Weighted clusters for the spin-1/2 Heisenberg model on the bond-decorated triakis triangular lattice, J = (1, 1, 1)

Spins 1/2 sit on the infinite triakis triangular lattice with an extra site on every bond. Its 2D cell has twelve sites (A, B1, B2, C1 to C3, D1 to D6), and C1(0,−1) is C1 shifted by (0,−1) cells. Each cell's 18 bonds form three symmetry classes:
class 1, J₁ = 1: A–C1, A–C1(0,−1), A–C2, A–C2(1,0), A–C3, A–C3(−1,1) (making a connected net)
class 2, J₂ = 1: A–D1, A–D2, A–D3, A–D4, A–D5, A–D6(−1,0) (making six-arm stars)
class 3, J₃ = 1: B1–D1, B1–D2(0,1), B1–D6, B2–D3, B2–D4(0,−1), B2–D5(−1,0) (making three-arm stars)
H = Σ J Sᵢ·Sⱼ counts each bond once, with ħ = 1. Bound the ground-state energy per site, e.

Bounds are rounded outwards (lower ones down, upper ones up). Unless stated otherwise, gaps and percentages come from the printed numbers.

Let c₁, c₂, c₃ be the means of ⟨S·S⟩ over each class. Then e = 0.5 c₁ + 0.5 c₂ + 0.5 c₃. Adding angular momenta shows 3c₃ ≥ −5/4 on a three-arm star (B1, D1, D6, D2(0,1)) and 6c₁ + 6c₂ ≥ −7/2 on a twelve-arm star. Multiplying by 1/6 and 1/12 and summing gives e ≥ −0.5000.

Any state bounds e from above. These repeat a unit along the given cell vectors, perhaps with commuting or disjoint gates on top, so that interval arithmetic can evaluate them on the infinite lattice.
optimized unit | repeated by | e ≤
twelve unentangled spins | (1,0) (0,1) | −0.375 + 10⁻⁶
twelve spins with 18 commuting gates exp(−iθSᶻSᶻ), one a bond, in local axes | (1,0) (0,1) | −0.4750
one 16-site and two 4-site clusters | (1,0) (1,−2) | −0.4553
one 12-site cluster joined by one 4-site and one 3-site gate | (1,0) (0,1) | −0.4713

For Anderson's cluster bound, spread one cell's total couplings, 6 for c₁, 6 for c₂ and 6 for c₃, over the matching terms in a cluster, to make an operator W. Averaged over its symmetry copies, ⟨W⟩ = 12e in the ground state, so e ≥ λ/12 for its lowest eigenvalue λ. The weights can be tuned, and other terms added with weights that cancel over equivalent places, since neither changes that average. These are six of 47 clusters tried with tuned weights, each the best trade-off of bound and simplicity in its size range, except V, picked as a weaker contrast:
I, a class-3 bond with its three neighbours and two further sites: B1, D1, A, D6, D2(0,1), C3, C3(−1,1)
II, a class-3 bond with its three neighbours and four further sites: B1, D1, A, D6, D2(0,1), D4, D5, C2, C1(0,−1)
III, D1 with its two neighbours and eight further sites: D1, B1, A, C1, C2(1,0), D4, D5, D6, D2(0,1), C3, C3(−1,1)
IV, D1 with its two neighbours and ten further sites: D1, B1, A, C1, C2(1,0), D4, D5, D6, D2(0,1), D2, D6(−1,0), C3, C3(−1,1)
V, B1 with its three neighbours and nine further sites: B1, D1, D6, D2(0,1), A, A(1,0), A(0,1), C1, C2(1,0), C3(0,1), D3, D4(0,1), D5(1,0)
VI, C1 with its two neighbours and twelve further sites: C1, A, A(0,1), C1(0,1), C1(0,−1), D1, D4, D2(0,1), D3(0,1), B1, B2(0,1), C2(1,0), C2(0,1), C3(0,1), C3(−1,1)

The table has certified lower bounds on e, with the number of free weights in brackets. The gap is from a row's best bound to the best trial state's energy, relative to that energy's magnitude, 0.4750.
cluster | sites | bonds by class | equal weights | tuned weights | added pair terms | added four-site terms | gap | seconds
I | 7 | 2+1+3 | −0.6325 | −0.6177 (1) | −0.6130 (2) | −0.6130 (3) | 29% | <0.1
II | 9 | 2+3+3 | −0.5582 | −0.5565 (2) | −0.5514 (4) | −0.5513 (6) | 16% | 0.2
III | 11 | 4+3+3 | −0.5255 | −0.5230 (3) | −0.5154 (9) | −0.5152 (35) | 8.5% | 2
IV | 13 | 4+5+3 | −0.5111 | −0.5097 (4) | −0.4998 (17) | not run | 5.2% | 2
V | 13 | 6+6+3 | −0.5618 | −0.5595 (1) | none free | none free | 18% | 1
VI | 15 | 8+4+4 | −0.5551 | −0.5551 (2) | −0.5545 (6) | not run | 17% | 13
On IV, tuned weights close 3.9% of the gap from −0.5111 and added pair terms 27%. The 13 sites of IV beat the 15 of VI by 0.0547.

Number the sites of IV from 1 to 13. Each row's terms share its weight evenly.
for | terms | equal weight | mean in a ground state of that W | tuned weight
c₁ | 3–4, 3–5 | 3 | −0.322 | 3
c₁ | 3–12, 3–13 | 3 | −0.322 | 3
c₂ | 1–3 | 1.2 | −0.254 | 1.7
c₂ | 3–6, 3–7 | 2.4 | −0.293 | 2.2
c₂ | 3–10, 3–11 | 2.4 | −0.293 | 2.1
c₃ | 1–2 | 2 | −0.379 | 2.3
c₃ | 2–8, 2–9 | 4 | −0.433 | 3.7
Equal weights let c₃ be −0.433 on 2–8 but −0.379 on the equivalent 1–2. Tuning gives these two terms the weights 1.9 and 2.3, and both means become −0.414 in a mixture of the tuned W's lowest states. For total Sᶻ = 5/2, 7/2, 9/2, 11/2, 13/2, W's lowest levels are −6.1157, −6.1157, −6.1157, −2.2294, 4.5000, and no other sector goes below the least of them. With these rounded weights, interval Cholesky factorization proves W ≥ −6.1158, so e ≥ −0.5097.

That optimum still tells apart operators that the lattice makes equivalent. Added terms equalize the sets (a), (b) and (c) in turn, each the best of up to four tried, using seven of the 13 further free weights.
set | added terms | mean just before its turn | weight
(a) | S·S on 1–4, 1–5 | 0.214 | 1.2
(a) | S·S on 4–6, 5–7 | 0.249 | 0.52
(a) | S·S on 4–9, 5–8 | 0.210 | −3.25
(a) | S·S on 6–13, 7–12 | 0.249 | 0.86
(a) | S·S on 10–12, 11–13 | 0.249 | 0.67
(b) | S·S on 1–6, 1–7 | 0.207 | −0.49
(b) | S·S on 6–11, 7–10 | 0.249 | 0.49
(c) | S·S on 1–12, 1–13 | 0.213 | −0.8
(c) | S·S on 4–7, 5–6 | 0.222 | 0.15
(c) | S·S on 4–11, 5–10 | 0.240 | 0.65
The seven earlier weights are now 3.12, 2.88, 1.37, 2.29, 2.34, 2.01, 3.99. With this rounding, W ≥ −6.0062, so e ≥ −0.5006, a gain of 0.0091. With unrounded weights, the three steps bring 78.3%, 11.4% and 10.3% of the gain. The table's −0.4998 comes from a separate certificate, with all 17 free weights tuned to seven decimals.

The best lower bound is the table's entry for IV with added pair terms, whose certificate isn't printed. So −0.4998 ≤ e ≤ −0.4750, which is 0.1000 to 0.1248 below the unentangled state's −0.375. Quantum Monte Carlo on 768 sites at temperature 1/40 gives an uncertified −0.4811 ± 0.0001, 75% of the way from the lower bound to the upper.
uncertified mean | optimum of cluster IV | best trial state | difference × coefficient in e
c₁ | −0.3196 | −0.2908 | 0.0144
c₂ | −0.2702 | −0.2615 | 0.0044
c₃ | −0.4098 | −0.3977 | 0.0061
The last column adds up to 0.0249, which differs from cluster IV's gap of 0.0248 owing to rounding.

Retuning cluster IV, without added terms, at other values of J₃ gives these bounds, beside its uncertified means:
J₃ | e ≥ | c₁ | c₂ | c₃
0.25 | −0.3549 | −0.32 | −0.29 | −0.41
0.5 | −0.4063 | −0.32 | −0.28 | −0.41
0.75 | −0.4579 | −0.32 | −0.28 | −0.41
1.25 | −0.5615 | −0.32 | −0.28 | −0.41
1.5 | −0.6133 | −0.32 | −0.28 | −0.41
2 | −0.7171 | −0.32 | −0.28 | −0.42
Used as a trial state at another J₃, the original ground state has energy e + (0.5 c₃)(J₃ − 1), which can't be below that row's bound. Since e ≤ −0.4750, J₃ = 2 gives c₃ ≥ (−0.7171 + 0.4750)/0.5 ≥ −0.485 and J₃ = 0.25 gives c₃ ≤ (−0.3549 + 0.4750)/(−0.375) ≤ −0.320.